A quantum dot of twelve unit cubes in two layers

Layer 1:
A B C ·
D E F ·

Layer 2:
· G H ·
I J K L

Layers are stacked along z, with x to the right and y up the page. Bound the lowest eigenvalue λ of the continuum −∇² in the union of A to L, with ψ = 0 on its surface. Which shared faces matter most to the lower bound?

Bounds are rounded outwards (lower ones down, upper ones up). Gaps and losses come from the printed bounds.

Enlarging the dot lowers λ, so the enclosing 4×2×2 box gives λ ≥ π²(1/16 + 1/4 + 1/4) ≥ 5.551. The ball of the same volume 12, with a radius just under 1.4203, lies lower too (Faber–Krahn), so λ ≥ π²/1.4203² ≥ 4.892. Along a wall-to-wall chord of length ℓ, the kinetic energy is at least π²/ℓ² per unit probability. Summed over the axis-parallel chords through a point, 1/ℓ² is 1/16 + 1/4 + 1/4 = 9/16 in J and K; 1/9 + 1/4 + 1/4 = 11/18 in B, C, D, E and F; 1/4 + 1/4 + 1/4 = 3/4 in G and H; 1/16 + 1/4 + 1 = 21/16 in I; 1/9 + 1/4 + 1 = 49/36 in A; 1/16 + 1 + 1 = 33/16 in L. So λ ≥ 9π²/16 ≥ 5.551.

A plane section, which costs at least its own lowest level (certified separately), can replace two of the chords. Each cube then pays for its section and for the chord normal to it.

normal | sections and their lower bounds | a cheapest cube | λ ≥
x | BEGJ, CFHK 4.93; ADI 9.58; L 19.73 | J: 4.93 + π²/16 | 5.54
y | DEFIJKL 3.49; ABCGH 4.69 | D: 3.49 + π²/4 | 5.95
z | ABCDEF 3.56; GHIJKL 4.48 | B: 3.56 + π²/4 | 6.02

The inscribed 2×2×2 box BCEFGHJK gives λ ≤ 3π²/4 ≤ 7.403. A better trial state mixes the normalized ground states of three boxes, each extended by zero: u₁ on BCEFGHJK (2×2×2, level 7.403), u₂ on ABCDEF (3×2×1, level 13.44) and u₃ on DEFIJK (3×1×2, level 13.44). Where they overlap, (∫uᵢuⱼ, ∫∇uᵢ·∇uⱼ) is (0.486, 2.94) for u₁u₂ and u₁u₃; (0.360, 2.18) for u₂u₃. These are rounded to the safe side, and ψ = 10u₁ + u₂ + u₃ has ∫ψ² ≥ 122.16 and ∫|∇ψ|² ≤ 889.14, so λ ≤ 7.279.

Hersch's method gives each shared face its own number p, and adds p∫ψ² over that face to the energy on one side and −p∫ψ² on the other, which changes nothing in total. Each cube then separates into intervals with these Robin coefficients at their ends (∞ at walls), and λ is at least the lowest cube's level. The table gives each interval's two coefficients and its ground state, with rounded constants and coordinates measured within the cube, and adds up the exact levels, each rounded down.

cube | x ends: ground state | y | z | level ≥
A | (∞, −2): sinh(1.92x) | (−0.84, ∞): sin(0.682(1−y)) | (∞, ∞): sin(πz) | −3.67 + 0.46 + 9.86 = 6.65
B | (2, 0.22): sin(1.21x + 0.54) | (−0.14, ∞): sin(1.48(1−y)) | (∞, 0.3): sin(1.74z) | 1.45 + 2.17 + 3.03 = 6.65
C | (−0.22, ∞): sin(1.42(1−x)) | (−0.04, ∞): sin(1.54(1−y)) | (∞, −0.09): sin(1.51z) | 2.00 + 2.38 + 2.28 = 6.66
D | (∞, −1.34): sinh(1.05x) | (∞, 0.84): sin(1.97y) | (∞, 0.84): sin(1.97z) | −1.10 + 3.89 + 3.89 = 6.68
E | (1.34, 0.21): cos(1.08x − 0.89) | (∞, 0.14): sin(1.66y) | (∞, 0.15): sin(1.66z) | 1.17 + 2.73 + 2.75 = 6.65
F | (−0.21, ∞): sin(1.42(1−x)) | (∞, 0.04): sin(1.60y) | (∞, −0.18): sin(1.45z) | 2.02 + 2.54 + 2.09 = 6.65
G | (∞, 0.29): sin(1.74x) | (−0.3, ∞): sin(1.35(1−y)) | (−0.3, ∞): sin(1.35(1−z)) | 3.01 + 1.82 + 1.82 = 6.65
H | (−0.29, ∞): sin(1.36(1−x)) | (−0.14, ∞): sin(1.48(1−y)) | (0.09, ∞): sin(1.63(1−z)) | 1.85 + 2.17 + 2.64 = 6.66
I | (∞, −2): sinh(1.92x) | (∞, ∞): sin(πy) | (−0.84, ∞): sin(0.682(1−z)) | −3.67 + 9.86 + 0.46 = 6.65
J | (2, 0.24): sin(1.22x + 0.55) | (∞, 0.3): sin(1.74y) | (−0.15, ∞): sin(1.47(1−z)) | 1.48 + 3.03 + 2.15 = 6.66
K | (−0.24, 3.62): sin(1.06(1−x) + 0.29) | (∞, 0.14): sin(1.66y) | (0.18, ∞): sin(1.68(1−z)) | 1.13 + 2.73 + 2.81 = 6.67
L | (−3.62, ∞): sinh(3.61(1−x)) | (∞, ∞): sin(πy) | (∞, ∞): sin(πz) | −13.07 + 9.86 + 9.86 = 6.65

Hence λ ≥ 6.65, set by A, B, E, F, G, I and L, which beats the planes' 6.02. Subdividing tightens this. Each row below uses the optimal p on its grid for the lower bound, and Rayleigh–Ritz with piecewise triquadratic functions for the upper one. Graded parts grow as 1:3:5 from both ends.

parts per side | numbers p | functions | lower | upper | gap/upper | time
1 | 18 | 39 | 6.67 | 7.02 | 5.0% | 20 ms
2 equal | 216 | 511 | 6.75 | 6.93 | 2.6% | 50 ms
4 equal | 2016 | 5055 | 6.821 | 6.904 | 1.2% | 0.6 s
4 graded | 2016 | 5055 | 6.843 | 6.899 | 0.81% | 0.6 s
6 graded | 7128 | 18239 | 6.866 | 6.895 | 0.42% | 6.1 s

The undivided cubes give 6.674 with optimal p. Here one face at a time is held at p = 0, a plain Neumann cut, and the others are re-optimized.

face | size of its best p | λ ≥ | loss
I–J or A–B | 2.00 | 6.495 | 0.179
K–L | 3.62 | 6.500 | 0.174
D–E | 1.35 | 6.539 | 0.135
B–G | 0.30 | 6.650 | 0.024
G–J | 0.29 | 6.651 | 0.023
A–D or D–I | 0.84 | 6.654 | 0.020
G–H | 0.28 | 6.658 | 0.016
J–K | 0.24 | 6.663 | 0.011
E–F | 0.22 | 6.664 | 0.010
B–C | 0.22 | 6.665 | 0.009
E–J | 0.15 | 6.667 | 0.007
B–E | 0.14 | 6.667 | 0.007
F–K | 0.17 | 6.668 | 0.006
H–K | 0.14 | 6.670 | 0.004

No other face costs more than the last row.